Consistent marginals for the spin-½ XXZ chain with a field along z and a field along x

Each site n ∈ ℤ has a spin Sₙ of length ½ (ħ = 1), and

H = Σₙ [SˣₙSˣₙ₊₁ + SʸₙSʸₙ₊₁ + 1.5 SᶻₙSᶻₙ₊₁ − 0.5 (Sᶻₙ + Sˣₙ)].

Bound the ground-state energy per site, e, by requiring a cluster's density matrix to look translation invariant.

Gaps and percentages come from the printed, rounded numbers, unless stated otherwise.

On S₁…S₄, sharing each term equally among its copies gives

K = (1/3) (Sˣ₁Sˣ₂ + Sʸ₁Sʸ₂ + Sˣ₂Sˣ₃ + Sʸ₂Sʸ₃ + Sˣ₃Sˣ₄ + Sʸ₃Sʸ₄) + (1/2) (Sᶻ₁Sᶻ₂ + Sᶻ₂Sᶻ₃ + Sᶻ₃Sᶻ₄) − (1/8) (Sᶻ₁ + Sᶻ₂ + Sᶻ₃ + Sᶻ₄ + Sˣ₁ + Sˣ₂ + Sˣ₃ + Sˣ₄),

whose translates add up to H. The lowest of the 16 levels of K is −0.63142. So e ≥ −0.6315 (bounds are verified and rounded outwards). Averaged over translations, the true state has the same reduced density matrix (marginal) on S₁S₂S₃ and S₂S₃S₄, and minimizing ⟨K⟩ under that condition raises the bound to −0.5891. To see what matters, each row below requires one more operator to have the same mean on all its copies in the cluster. Each was picked for its gain and simplicity, from up to 13 tried at that step.

operator | copies' means in the previous optimal density matrix | e ≥ | part of the full gain so far | lost if only this row is dropped (from unrounded values)
SˣₙSˣₙ₊₁ + SʸₙSʸₙ₊₁ | −0.44, −0.15, −0.44 | −0.5978 | 79% | 2%
Sˣₙ | 0.11, 0.01, 0.01, 0.11 | −0.5931 | 91% | 8%
Sᶻₙ | 0.056, 0.003, 0.003, 0.056 | −0.5918 | 94% | 6%
SᶻₙSˣₙ₊₁Sˣₙ₊₂ | −0.008, −0.010 | −0.5917 | 94% | 4%
SˣₙSˣₙ₊₁Sᶻₙ₊₂ | −0.011, −0.007 | −0.59011 | 98% | 4%
SᶻₙSᶻₙ₊₁ | −0.179, −0.176, −0.179 | −0.5898 | 98% | 0.8%

The multipliers of these conditions add terms that cancel between translates. Rounded, they give the certificate

K′ = 0.257 (Sˣ₁Sˣ₂ + Sʸ₁Sʸ₂) + 0.486 (Sˣ₂Sˣ₃ + Sʸ₂Sʸ₃) + 0.257 (Sˣ₃Sˣ₄ + Sʸ₃Sʸ₄) + 0.375 Sᶻ₁Sᶻ₂ + 0.75 Sᶻ₂Sᶻ₃ + 0.375 Sᶻ₃Sᶻ₄ + 0.108 Sᶻ₁ − 0.358 Sᶻ₂ − 0.358 Sᶻ₃ + 0.108 Sᶻ₄ − 0.093 Sˣ₁ − 0.157 Sˣ₂ − 0.157 Sˣ₃ − 0.093 Sˣ₄ + 0.808 Sᶻ₁Sˣ₂Sˣ₃ − 0.808 Sᶻ₂Sˣ₃Sˣ₄ − 0.808 Sˣ₁Sˣ₂Sᶻ₃ + 0.808 Sˣ₂Sˣ₃Sᶻ₄.

The lowest of the 16 levels of K′ is −0.5907. So e ≥ −0.5907. The last row's −0.5898 uses the multipliers before rounding, and the full −0.5891 uses all the conditions, in separate certificates.

Matrix-product states of bond dimension χ give e ≤ −0.535 (χ = 2), −0.545 (χ = 4) and −0.546 (χ = 8 to 32). The best product state found has −0.405, so the correlation energy is about 0.141. The table's three lower bounds impose no condition, equal means for the terms of H, and equal marginals. The gap from the third to −0.546 is given relative to the correlation energy.

cluster | states | no condition | terms of H | marginals | gap | time
S₁S₂ | 4 | −0.875 | −0.875 | −0.875 | 233% | 0.01 s
S₁S₂S₃ | 8 | −0.706 | −0.620 | −0.620 | 52% | 0.01 s
S₁…S₄ | 16 | −0.6315 | −0.5918 | −0.5891 | 31% | 0.01 s
S₁…S₅ | 32 | −0.638 | −0.580 | −0.578 | 23% | 0.02 s
S₁…S₆ | 64 | −0.587 | −0.566 | −0.563 | 12% | 0.09 s
S₁…S₇ | 128 | −0.607 | −0.565 | −0.563 | 12% | 2 s

Hence −0.563 ≤ e ≤ −0.546. The lower bound comes from the marginals on S₁…S₇, by a separate certificate that is not printed. On S₁…S₇, operators outside H close 11% of the gap left at −0.565.

uncertified mean | optimum on 4 spins | on 7 | trial state
SˣₙSˣₙ₊₁ + SʸₙSʸₙ₊₁ | −0.304 | −0.275 | −0.256
SᶻₙSᶻₙ₊₁ | −0.178 | −0.159 | −0.161
Sᶻₙ | 0.012 | 0.034 | 0.038
Sˣₙ | 0.025 | 0.064 | 0.061
SᶻₙSˣₙ₊₁Sˣₙ₊₂ | −0.007 | −0.014 | −0.015
SˣₙSˣₙ₊₁Sᶻₙ₊₂ | −0.007 | −0.014 | −0.015

The optimum has entropy 0.51 bits on S₁…S₄ but 1.14 on S₁S₂S₃, a drop that no translation-invariant state can have. On S₁…S₇ the drop is 0.90 bits.

With coefficient g on O = Sˣₙ, equal marginals within S₁…S₆ and freshly optimized trial states with χ ≤ 16 give:

g | e ≥ | e ≤ | product state | gap | ⟨O⟩ at the optimum | in the trial state
−0.25 | −0.553 | −0.534 | −0.383 | 13% | 0.023 | 0.030
−0.5 | −0.563 | −0.546 | −0.405 | 12% | 0.059 | 0.061
−0.75 | −0.581 | −0.565 | −0.440 | 13% | 0.089 | 0.092
−1 | −0.610 | −0.592 | −0.487 | 17% | 0.141 | 0.125
−1.5 | −0.689 | −0.673 | −0.616 | 28% | 0.169 | 0.205